Temple's bound for H₁₃¹²⁺ as a 13-gon

Nuclei 1–13, each of charge 1, are fixed in order around a regular 13-gon of side 0.5 about the origin of the xy plane, with 1 on the x axis. An electron in ℝ³, at distances r₁, …, r₁₃ from them, has H = −½Δ − 1/r₁ − … − 1/r₁₃ in atomic units. We enclose its ground energy E from a trial function's mean ⟨H⟩ and variance σ².

Bounds are rounded outwards (lower ones down, upper ones up), and gaps come from the printed numbers. Each basis's ⟨H⟩ and Eckart's numerator are rounded up, and ρ and Eckart's denominator down.

The point group D₁₃h makes all 13 sites equivalent. The distances, which the sums use unrounded, are
site | to 1–13 | others' charge/distance, summed | ⟨H⟩ in its 1s orbital
1 | 0.5 (×2), 0.971 (×2), 1.39 (×2), 1.72 (×2), 1.95 (×2), 2.07 (×2) | 10.7 | −7.94

The ground state has no node, so the group leaves it unchanged, and all trial functions below are invariant too. If ρ is at most the next level of that symmetry, then ⟨(H−E)(H−ρ)⟩ ≥ 0, so E ≥ ⟨H⟩ − σ²/(ρ − ⟨H⟩) once ⟨H⟩ < ρ. Birman–Schwinger with N Sturmian shells on each of the 13 sites and a bounded tail certifies these floors under the first three such levels:
N | lowest | second | third | time
2 | −15.2 | −11.2 | −10.7 | 10 ms
4 | −11.5 | −7.67 | −6.20 | 8 ms
6 | −11.2 | −7.19 | −5.82 | 10 ms
8 | −11.2 | −7.14 | −5.78 | 20 ms
12 | −11.2 | −7.13 | −5.77 | 70 ms
20 | −11.14 | −7.121 | −5.762 | 1.3 s
So take ρ = −7.13.

As a first trial function u, add up
10e^(−2rᵢ²) + 7e^(−12rᵢ²) for i = 1–13.
With T = −½Δ and V = T − H, normalized u has ⟨T⟩ = 2.11, ⟨V⟩ = 12.83, ‖Tu‖² = 12.53, 2⟨Tu,Vu⟩ = 68.55 and ⟨V²⟩ = 174.51. So ⟨H⟩ is in [−10.72, −10.71] and σ² = ‖Hu‖² − ⟨H⟩² ≈ 12.53 − 68.55 + 174.51 − 114.89, from unrounded integrals, is at most 3.60, which gives E ≥ −10.72 − 3.60/3.58 ≥ −11.8.

Now give each site Gaussians with exponents 0.1×2.5ʲ, j = 0–31 for s, 1–10 for p, 1–6 for d and 2–4 for f, and keep their combinations of that symmetry; the interval integrals take 20 s. Temple uses the Ritz vector, and Lehmann's bound is Temple's maximized over the basis, which grows in j or in angular momentum, whichever gives the smaller σ². The split is the percentage of σ² within 0.06 of a site, from 0.06 to 0.6, and beyond 0.6 (uncertified).
basis | size | ⟨H⟩ | σ² ≤ | split | Temple | Lehmann | its gap/(−E)
s, j≤3 | 4 | −10.63 | 5.27 | 24/52/24 | −12.2 | −12.1 | 13%
s, j≤6 | 7 | −10.779 | 2.78 | 40/34/26 | −11.55 | −11.50 | 6.5%
sp, j≤6 | 13 | −11.106 | 1.33 | 72/15/13 | −11.45 | −11.40 | 2.6%
sp, j≤10 | 21 | −11.1087 | 0.446 | 45/19/36 | −11.221 | −11.195 | 0.78%
spd, j≤10 | 33 | −11.1312 | 0.205 | 90/2/8 | −11.183 | −11.174 | 0.38%
spd, j≤15 | 38 | −11.13126 | 0.0391 | 49/10/41 | −11.1411 | −11.1397 | 0.076%
spdf, j≤15 | 44 | −11.13241 | 0.0217 | 89/2/9 | −11.1379 | −11.1373 | 0.044%
spdf, j≤20 | 49 | −11.132415 | 0.00440 | 45/11/44 | −11.13352 | −11.13340 | 0.0088%
spdf, j≤25 | 54 | −11.132415 | 0.00271 | 10/18/72 | −11.13310 | −11.13295 | 0.0048%
spdf, j≤31 | 60 | −11.132415 | 0.00253 | 3/19/78 | −11.13305 | −11.13290 | 0.0044%
In the last row Temple's bound is 0.00253/4.00 ≈ 0.00063 under ⟨H⟩, and beats the Sturmian floor −11.14.

Raising the top exponent from 954 to 93132 divides σ² by 5.2 and lifts Temple's bound by 0.042, while the unrounded ⟨H⟩ moves by 7×10⁻⁶.

Leaving out some of the 60 functions moves the two unrounded bounds as follows:
left out | ⟨H⟩ rises by | Lehmann falls by
j>10 | 7.1×10⁻⁶ | 0.020
exponents up to 0.25 | 6.9×10⁻⁶ | 1.2×10⁻⁵
p | 0.00054 | 0.0032
d | 0.00026 | 0.0012
f | 0.0012 | 0.00093

The second level's floor from N = 2, −11.2, is under E itself and can't serve as ρ. With ρ = −7.67 from N = 4, Temple's last gap would be 0.00073 in place of 0.00063. Ignoring symmetry, ρ couldn't exceed the first excited level, about −9.95 (uncertified), which would widen the gap at least 3.3-fold. Lehmann's method with two levels under ρ = −5.77 gives E ≥ −11.13272. Its floor for the second level of this symmetry is no better than the Sturmian one, which, with the second Ritz value, puts that level in [−7.1210, −7.1193], which is [4.0114, 4.0135] above E. By Eckart's inequality, at most (⟨H⟩ − E)/(ρ − E) ≤ 0.00031/4.00 ≤ 7.8×10⁻⁵ of the last Ritz vector's squared norm lies outside the true state. Altogether −11.13272 ≤ E ≤ −11.132415.